A Lovász matrix for the Majorana–Hubbard model on a tree of six sites

The γᵢ are Hermitian, with γᵢγⱼ + γⱼγᵢ = 2δᵢⱼ, and act on 8 states, of both fermion parities. A string is a Hermitian product such as iγ₁γ₂, and squares to 1. Enclose the lowest eigenvalue E₀ of
  (a) H = −iγ₁γ₂ + 3iγ₂γ₃ + 3iγ₃γ₄ + iγ₄γ₅ + 3iγ₄γ₆ + γ₂γ₃γ₄γ₅
  (b) H = 3iγ₁γ₂ + 3iγ₂γ₃ + 3iγ₃γ₄ + 3iγ₄γ₅ + 3iγ₄γ₆ + 2γ₂γ₃γ₄γ₆

Bounds are rounded outwards (lower ones down, upper ones up). Percentages come from the rounded numbers as printed.

(a) These terms anticommute:
  iγ₁γ₂ with iγ₂γ₃, γ₂γ₃γ₄γ₅
  iγ₂γ₃ with iγ₃γ₄
  iγ₃γ₄ with iγ₄γ₅, iγ₄γ₆
  iγ₄γ₅ with iγ₄γ₆
  iγ₄γ₆ with γ₂γ₃γ₄γ₅
On any set of mutually anticommuting strings P, Σ⟨P⟩² ≤ 1, because the operator Σ⟨P⟩P has the mean Σ⟨P⟩² and squares to that same number. These inequalities can be added with weights. The weighted sets
  2 × {iγ₁γ₂, iγ₂γ₃}
  3 × {iγ₂γ₃, iγ₃γ₄}
  4 × {iγ₃γ₄, iγ₄γ₅, iγ₄γ₆}
  2 × {iγ₄γ₆, γ₂γ₃γ₄γ₅}
add up to 2⟨iγ₁γ₂⟩² + 5⟨iγ₂γ₃⟩² + 7⟨iγ₃γ₄⟩² + 4⟨iγ₄γ₅⟩² + 6⟨iγ₄γ₆⟩² + 2⟨γ₂γ₃γ₄γ₅⟩² ≤ 11. By Cauchy–Schwarz, with each squared coupling divided by its coefficient in that sum,
  ⟨H⟩² ≤ 11·(1/2 + 9/5 + 9/7 + 1/4 + 9/6 + 1/2) = 8987/140,
so E₀ ≥ −8.0121.

The strings iγ₂γ₃, iγ₁γ₂, γ₂γ₃γ₄γ₅, iγ₄γ₆, iγ₃γ₄ form an odd cycle in which only neighbours anticommute, so such sets need not be optimal. Write H = Σ hₖPₖ, in the order of H's terms. For a real symmetric N ⪰ 0, the operator Σ NₖₗPₖPₗ is a sum of squares, and the entries of anticommuting pairs drop out of it. With Nₖₗ = −4hₖhₗ for commuting pairs, take N =
  [12, −9, 12, 4, 12, −5]
  [−9, 42, −1, −12, −36, −12]
  [12, −1, 16, 5, 6, −12]
  [4, −12, 5, 10, 11, −4]
  [12, −36, 6, 11, 33, 7]
  [−5, −12, −12, −4, 7, 16]
It is positive semidefinite, since
  xᵀNx = (1/10)(4x₁ − 12x₂ + 5x₃ + 10x₄ + 11x₅ − 4x₆)² + (1/54)(20x₁ + 10x₂ + 27x₃ + x₅ − 20x₆)² + (1/54540)(404x₁ − 1067x₂ + 976x₅ + 541x₆)² + (1/34845)(−393x₂ + 345x₅ + 211x₆)² + (1/93380)(203x₂ − 61x₆)² + (188/609)x₆².
All cross terms cancel in 4H² + Σ NₖₗPₖPₗ = 4·30 + 129. So H² ≤ 249/4 and E₀ ≥ −√249/2 ≥ −7.8899.

For an upper bound, start from the uniform mixture with iγ₂γ₃ = iγ₄γ₆ = −1. With c = cos θ and s = sin θ, U = exp(iθG/2) has U†PU = cP + i·sPG if P anticommutes with G. Apply U in turn for
  G = iγ₃γ₆, c₁ = 15/17, s₁ = 8/17
  G = iγ₅γ₆, c₂ = 4/5, s₂ = −3/5
  G = iγ₁γ₃, c₃ = 40/41, s₃ = −9/41
Only products of the fixed strings have nonzero means in the starting state, so ⟨iγ₁γ₂⟩ = −c₁s₃ = 135/697, ⟨iγ₂γ₃⟩ = −c₁c₃ = −600/697, ⟨iγ₃γ₄⟩ = −s₁c₃ = −320/697, ⟨iγ₄γ₅⟩ = c₁s₂ = −9/17, ⟨iγ₄γ₆⟩ = −c₁c₂ = −12/17, ⟨γ₂γ₃γ₄γ₅⟩ = s₂c₃ = −24/41. This gives ⟨H⟩ = −135/697 + 3·(−600/697) + 3·(−320/697) − 9/17 + 3·(−12/17) − 24/41 = −5148/697 ≤ −7.3859.

Hence −7.8899 ≤ E₀ ≤ −7.3859, a gap of 6.8% of the trial energy's depth below the spectrum's mean (at 0). Numerically (uncertified) E₀ ≈ −7.5038, so the lower bound has 77% of the slack.

(b) These terms anticommute:
  iγ₁γ₂ with iγ₂γ₃, γ₂γ₃γ₄γ₆
  iγ₂γ₃ with iγ₃γ₄
  iγ₃γ₄ with iγ₄γ₅, iγ₄γ₆
  iγ₄γ₅ with iγ₄γ₆, γ₂γ₃γ₄γ₆
The weighted sets
  5 × {iγ₁γ₂, iγ₂γ₃}
  1 × {iγ₂γ₃, iγ₃γ₄}
  8 × {iγ₃γ₄, iγ₄γ₅, iγ₄γ₆}
  3 × {iγ₁γ₂, γ₂γ₃γ₄γ₆}
  1 × {iγ₄γ₅, γ₂γ₃γ₄γ₆}
add up to 8⟨iγ₁γ₂⟩² + 6⟨iγ₂γ₃⟩² + 9⟨iγ₃γ₄⟩² + 9⟨iγ₄γ₅⟩² + 8⟨iγ₄γ₆⟩² + 4⟨γ₂γ₃γ₄γ₆⟩² ≤ 18. By Cauchy–Schwarz,
  ⟨H⟩² ≤ 18·(9/8 + 9/6 + 9/9 + 9/9 + 9/8 + 4/4) = 243/2,
so E₀ ≥ −9√6/2 ≥ −11.0228.

The strings iγ₂γ₃, iγ₁γ₂, γ₂γ₃γ₄γ₆, iγ₄γ₅, iγ₃γ₄ form an odd cycle in which only neighbours anticommute, so such sets need not be optimal. With Nₖₗ = −2hₖhₗ for commuting pairs, take N =
  [22, 14, −18, −18, −18, 9]
  [14, 33, −8, −18, −18, −12]
  [−18, −8, 16, 14, 16, −12]
  [−18, −18, 14, 17, 17, −3]
  [−18, −18, 16, 17, 26, −12]
  [9, −12, −12, −3, −12, 27]
It is positive semidefinite, since
  xᵀNx = (1/4)(−9x₁ − 4x₂ + 8x₃ + 7x₄ + 8x₅ − 6x₆)² + (1/10)(−10x₂ + 3x₄ + 10x₅)² + (1/28)(7x₁ + 20x₂ − 9x₄ − 18x₆)² + (1/35)(−12x₂ + 4x₄ + 15x₆)² + (1/15)(3x₂ − x₄)² + (13/30)x₄².
All cross terms cancel in 2H² + Σ NₖₗPₖPₗ = 2·49 + 141. So H² ≤ 239/2 and E₀ ≥ −√478/2 ≥ −10.9317.

For an upper bound, start from the uniform mixture with iγ₁γ₂ = iγ₄γ₆ = −1. Apply U in turn for
  G = iγ₁γ₃, c₁ = 3/5, s₁ = −4/5
  G = iγ₅γ₆, c₂ = 4/5, s₂ = −3/5
  G = iγ₃γ₆, c₃ = 15/17, s₃ = 8/17
Then ⟨iγ₁γ₂⟩ = −c₁ = −3/5, ⟨iγ₂γ₃⟩ = s₁c₃ = −12/17, ⟨iγ₃γ₄⟩ = −c₂s₃ = −32/85, ⟨iγ₄γ₅⟩ = s₂ = −3/5, ⟨iγ₄γ₆⟩ = −c₂c₃ = −12/17, ⟨γ₂γ₃γ₄γ₆⟩ = s₁c₂ = −16/25. This gives ⟨H⟩ = 3·(−3/5) + 3·(−12/17) + 3·(−32/85) + 3·(−3/5) + 3·(−12/17) + 2·(−16/25) = −4354/425 ≤ −10.2447.

Hence −10.9317 ≤ E₀ ≤ −10.2447, a gap of 6.7% of the trial energy's depth below the spectrum's mean (at 0). Numerically E₀ ≈ −10.4213, so the lower bound has 74% of the slack.